Symmetry sectors of the spin-1/2 XXZ model on a sawtooth ring of three triangles

The bonds ⟨ij⟩ are 1–2, 1–3, 1–5, 1–6, 2–3, 3–4, 3–5, 4–5, 5–6. H = Σ J [SᵢˣSⱼˣ + SᵢʸSⱼʸ + Δ SᵢᶻSⱼᶻ], in the sector whose total Sᶻ is N below its maximum. Enclose the lowest eigenvalue E₀, and find its symmetry, for
  (a) N = 3; J = 4; Δ = 1
  (b) N = 3; J = 4; Δ = −2

Bounds are rounded outwards (lower ones down, upper ones up).

(a) Split the 20 states by their signs under the site swap (1 3)(4 6) and ↑ ↔ ↓. In a sector, the amplitudes of a few configurations fix the rest, and each row below gives Hψ at one of them.

Sector (+ +), on ↓↓↓↑↑↑, ↓↓↑↓↑↑, ↓↓↑↑↓↑, ↓↓↑↑↑↓, ↓↑↓↓↑↑, ↓↑↓↑↓↑: [[1, 4, 4, 0, 0, 0], [2, −3, 2, 2, 4, 2], [2, 2, −1, 2, 2, 2], [0, 2, 2, 1, 4, 0], [0, 4, 2, 4, −3, 2], [0, 4, 4, 0, 4, −3]]. Its characteristic polynomial is x⁶ + 8x⁵ − 71x⁴ − 704x³ − 709x² + 3256x + 3339 = (x − 9)(x + 1)(x + 7)(x³ + 9x² + 3x − 53). At x = −7.8 − u, x³ + 9x² + 3x − 53 is −(u³ + 14.4u² + 45.12u + 3.392), which has no zero for u ≥ 0, and at x = −7.7 it has the other sign, 0.977. The factor x + 7 vanishes at −7, x + 1 vanishes at −1 and x − 9 vanishes at 9. So the lowest root lies between −7.8 and −7.7.

Sector (+ −), on ↓↓↓↑↑↑, ↓↓↑↓↑↑, ↓↓↑↑↓↑, ↓↓↑↑↑↓, ↓↑↓↓↑↑, ↓↑↓↑↓↑: [[1, 4, 4, 0, 0, 0], [2, −3, 2, 2, 0, −2], [2, 2, −1, 2, −2, 2], [0, 2, 2, 1, 0, 0], [0, 0, −2, 0, −3, 2], [0, −4, 4, 0, 4, −3]]. Its polynomial is x⁶ + 8x⁵ − 39x⁴ − 256x³ + 187x² + 504x − 405 = (x − 1)²(x + 5)(x + 9)(x² − 4x − 9). The factor x² − 4x − 9 first vanishes at 2 − √13 ≈ −1.61. The lowest root is −9.

Sector (− +), on ↓↓↑↓↑↑, ↓↓↑↑↓↑, ↓↓↑↑↑↓, ↓↑↓↓↑↑: [[−3, 2, −2, 0], [2, −5, 2, 2], [−2, 2, 1, 0], [0, 2, 0, −3]]. Its polynomial is x⁴ + 10x³ + 12x² − 50x − 53 = (x + 1)(x³ + 9x² + 3x − 53). At x = −7.8 − u, x³ + 9x² + 3x − 53 is −(u³ + 14.4u² + 45.12u + 3.392), and at x = −7.7 it is 0.977. The factor x + 1 vanishes at −1. So the lowest root lies between −7.8 and −7.7.

Sector (− −), on ↓↓↑↓↑↑, ↓↓↑↑↓↑, ↓↓↑↑↑↓, ↓↑↓↓↑↑: [[−3, 2, −2, 4], [2, −5, 2, −2], [−2, 2, 1, −4], [4, −2, −4, −3]]. Its polynomial is x⁴ + 10x³ − 20x² − 306x − 405 = (x + 5)(x + 9)(x² − 4x − 9). The factor x² − 4x − 9 first vanishes at 2 − √13 ≈ −1.61. The lowest root is −9.

So E₀ = −9, in sectors (+ −) and (− −). Every level of the other sectors is at least 1.20 higher. A bound from the fully symmetric sector alone would have been false.

(b) Split the 20 states by their signs under the site swap (1 3)(4 6) and ↑ ↔ ↓.

Sector (+ +), on ↓↓↓↑↑↑, ↓↓↑↓↑↑, ↓↓↑↑↓↑, ↓↓↑↑↑↓, ↓↑↓↓↑↑, ↓↑↓↑↓↑: [[−2, 4, 4, 0, 0, 0], [2, 6, 2, 2, 4, 2], [2, 2, 8, 2, 2, 2], [0, 2, 2, −2, 4, 0], [0, 4, 2, 4, 6, 2], [0, 4, 4, 0, 4, 6]]. Its polynomial is x⁶ − 22x⁵ + 64x⁴ + 664x³ − 2512x² − 4736x + 18432 = (x³ − 6x² − 12x + 64)(x³ − 16x² − 20x + 288). At x = −4.3 − u, x³ − 16x² − 20x + 288 is −(u³ + 28.9u² + 173.07u + 1.347), and at x = −4.29 it is about 0.38. At x = −4 − u, x³ − 6x² − 12x + 64 is −(u³ + 18u² + 84u + 48). So the lowest root lies between −4.3 and −4.29.

Sector (+ −), on ↓↓↓↑↑↑, ↓↓↑↓↑↑, ↓↓↑↑↓↑, ↓↓↑↑↑↓, ↓↑↓↓↑↑, ↓↑↓↑↓↑: [[−2, 4, 4, 0, 0, 0], [2, 6, 2, 2, 0, −2], [2, 2, 8, 2, −2, 2], [0, 2, 2, −2, 0, 0], [0, 0, −2, 0, 6, 2], [0, −4, 4, 0, 4, 6]]. Its polynomial is x⁶ − 22x⁵ + 96x⁴ + 536x³ − 2384x² − 5760x = x(x − 10)(x + 2)(x³ − 14x² + 4x + 288). At x = −3.91 − u, x³ − 14x² + 4x + 288 is −(u³ + 25.73u² + 159.3443u + 1.44…), and at x = −3.9 it is 0.141. The factor x + 2 vanishes at −2, x vanishes at 0 and x − 10 vanishes at 10. So the lowest root lies between −3.91 and −3.9.

Sector (− +), on ↓↓↑↓↑↑, ↓↓↑↑↓↑, ↓↓↑↑↑↓, ↓↑↓↓↑↑: [[6, 2, −2, 0], [2, 4, 2, 2], [−2, 2, −2, 0], [0, 2, 0, 6]]. Its polynomial is x⁴ − 14x³ + 36x² + 160x − 512 = (x − 8)(x³ − 6x² − 12x + 64). At x = −3.34 − u, x³ − 6x² − 12x + 64 is −(u³ + 16.02u² + 61.5468u + 0.113…), and at x = −3.33 it is about 0.50. The factor x − 8 vanishes at 8. So the lowest root lies between −3.34 and −3.33.

Sector (− −), on ↓↓↑↓↑↑, ↓↓↑↑↓↑, ↓↓↑↑↑↓, ↓↑↓↓↑↑: [[6, 2, −2, 4], [2, 4, 2, −2], [−2, 2, −2, −4], [4, −2, −4, 6]]. Its polynomial is x⁴ − 14x³ + 4x² + 288x = x(x³ − 14x² + 4x + 288). At x = −3.91 − u, x³ − 14x² + 4x + 288 is −(u³ + 25.73u² + 159.3443u + 1.44…), and at x = −3.9 it is 0.141. The factor x vanishes at 0. So the lowest root lies between −3.91 and −3.9.

So −4.3 ≤ E₀ ≤ −4.29, in sector (+ +). Every level of the other sectors is at least 0.38 higher.